The hyperfine ground state of a metal ion with 11 nuclei

A spin 1/2, S₁, has H = Σ A S₁·I (model values, MHz) with 1 × ⁵¹V (I = 7/2, A = 40), 4 × ¹⁹F (I = 1/2, A = 10), 2 × ³¹P (I = 1/2, A = 8), 2 × ¹H (I = 1/2, A = 1) and 2 × ¹H (I = 1/2, A = −5). Bound the lowest energy E₀.

Bounds are rounded outwards (lower ones down, upper ones up), term by term in the sums for δ. Errors come from the printed bounds.

E₀ is at least the sum of the minima of H's parts, and for spins a ≤ b a dot product lies between −a(b+1) and ab. Nucleus by nucleus, E₀ ≥ −40×(1/2)×(7/2 + 1) − 4×10×(1/2)×(1/2 + 1) − 2×8×(1/2)×(1/2 + 1) − 2×1×(1/2)×(1/2 + 1) − 2×5×(1/2)×(1/2) = −136.

Call the groups' total spins S₂ to S₆. A star of bonds has no sign problem, so by Perron–Frobenius the ground state has each at its largest size, K = 7/2 for S₂, 4×1/2 = 2 for S₃, 2×1/2 = 1 for S₄, 2×1/2 = 1 for S₅ and 2×1/2 = 1 for S₆. Lieb–Mattis gives its total spin, S = |7/2 + 2 + 1 + 1 − 1 − 1/2| = 6. The collinear state gives E₀ ≤ −(1/2)×(40×7/2 + 10×2 + 8×1 + 1×1 + 5×1) = −87, and group by group E₀ ≥ −40×(1/2)×(7/2 + 1) − 10×(1/2)×(2 + 1) − 8×(1/2)×(1 + 1) − 1×(1/2)×(1 + 1) − 5×(1/2)×1 = −116.5.

Slice the couplings into nested layers, each with one coupling to a sum of spins S(…):
  30 S₁·S₂ ≥ −30×(1/2)×(7/2 + 1) = −67.5
  2 S₁·S(2,3) ≥ −2×(1/2)×(11/2 + 1) = −6.5
  7 S₁·S(2,3,4) ≥ −7×(1/2)×(13/2 + 1) = −26.25
  S₁·S(2,3,4,5) ≥ −1×(1/2)×(15/2 + 1) = −4.25
  −5 S₁·S₆ ≥ −5×(1/2)×1 = −2.5
So E₀ ≥ −107.

The negative couplings give at least −2.5, and the positive ones can be treated better. For spin 1/2 and A > 0 the ground state has every group up and the central spin down, mixed with single flip-flops. Its energy is −ΣAK/2 − δ, where the secular equation reads δ = Σ A²K/(2ΣAK + 2δ − A). Here 2ΣAK = 338 and A²K = 40²×7/2 = 5600, 10²×2 = 200, 8²×1 = 64, 1²×1 = 1. The right side falls with δ, so upper and lower bounds alternate, starting from half the largest A:
  δ ≤ 20 gives δ ≥ 5600/338 + 200/368 + 64/370 + 1/377 ≥ 16.56 + 0.54 + 0.17 + 0.002 = 17.272
  δ ≥ 17.272 gives δ ≤ 5600/332.544 + 200/362.544 + 64/364.544 + 1/371.544 ≤ 16.84 + 0.56 + 0.18 + 0.003 = 17.583
  δ ≤ 17.583 gives δ ≥ 5600/333.166 + 200/363.166 + 64/365.166 + 1/372.166 ≥ 16.808 + 0.55 + 0.175 + 0.002 = 17.535
  δ ≥ 17.535 gives δ ≤ 5600/333.07 + 200/363.07 + 64/365.07 + 1/372.07 ≤ 16.814 + 0.551 + 0.176 + 0.003 = 17.544
So E₀ ≥ −2.5 − (338/4 + 17.544) = −104.544.

From above, couple spins of sizes a and b to c (a ⊗ b → c), step by step. In a coupled state Sᵢ acts as gᵢS(X) (projection theorem), with g = 1 at first. Joining X to Y adds the energy G times the product S(X)·S(Y), where G = Σ A gᵢgⱼ over the bonds between them:
  Align S(3,4) to 3: g = 1/3 for spin 1 and 2/3 for spin 2.
  S₁ with S₂, 1/2 ⊗ 7/2 → 3: product (12 − 0.75 − 15.75)/2 = −2.25, G = 40, energy −90; g scales by (0.75 − 2.25)/12 = −1/8 and 9/8.
  S(1,2) with S(3,4), 3 ⊗ 3 → 6: product (42 − 12 − 12)/2 = 9, G = 10×(−1/8)×(2/3) + 8×(−1/8)×(1/3) = −7/6, energy −10.5; g scales by 1/2 and 1/2.
  S(1,2,3,4) with S₆, 6 ⊗ 1 → 5: product (30 − 42 − 2)/2 = −7, G = −5×(−1/16) = 0.3125, energy −2.1875; g scales by (42 − 7)/30 = 7/6 and −1/6.
  S(1,2,3,4,6) with S₅, 5 ⊗ 1 → 6: product (42 − 30 − 2)/2 = 5, G = 1×(−7/96) = −7/96, energy −35/96.
So E₀ ≤ −90 − 10.5 − 2.1875 − 35/96 = −9893/96, with S = 6.

Diagonalizing 47 states certifies −104.43 ≤ E₀ ≤ −104.42 MHz. Measured from the upper end, and relative to the 17.42 that it gains below the collinear state, the errors are 181% for nuclei, 69% for groups, 15% for layers, 0.71% for δ and 7.9% for the coupled state. At total Sᶻ = 6, ⟨Sᶻ⟩ ≈ −0.394 for S₁, 3.295 for S₂, 1.958 for S₃, 0.982 for S₄, 0.999 for S₅ and −0.840 for S₆.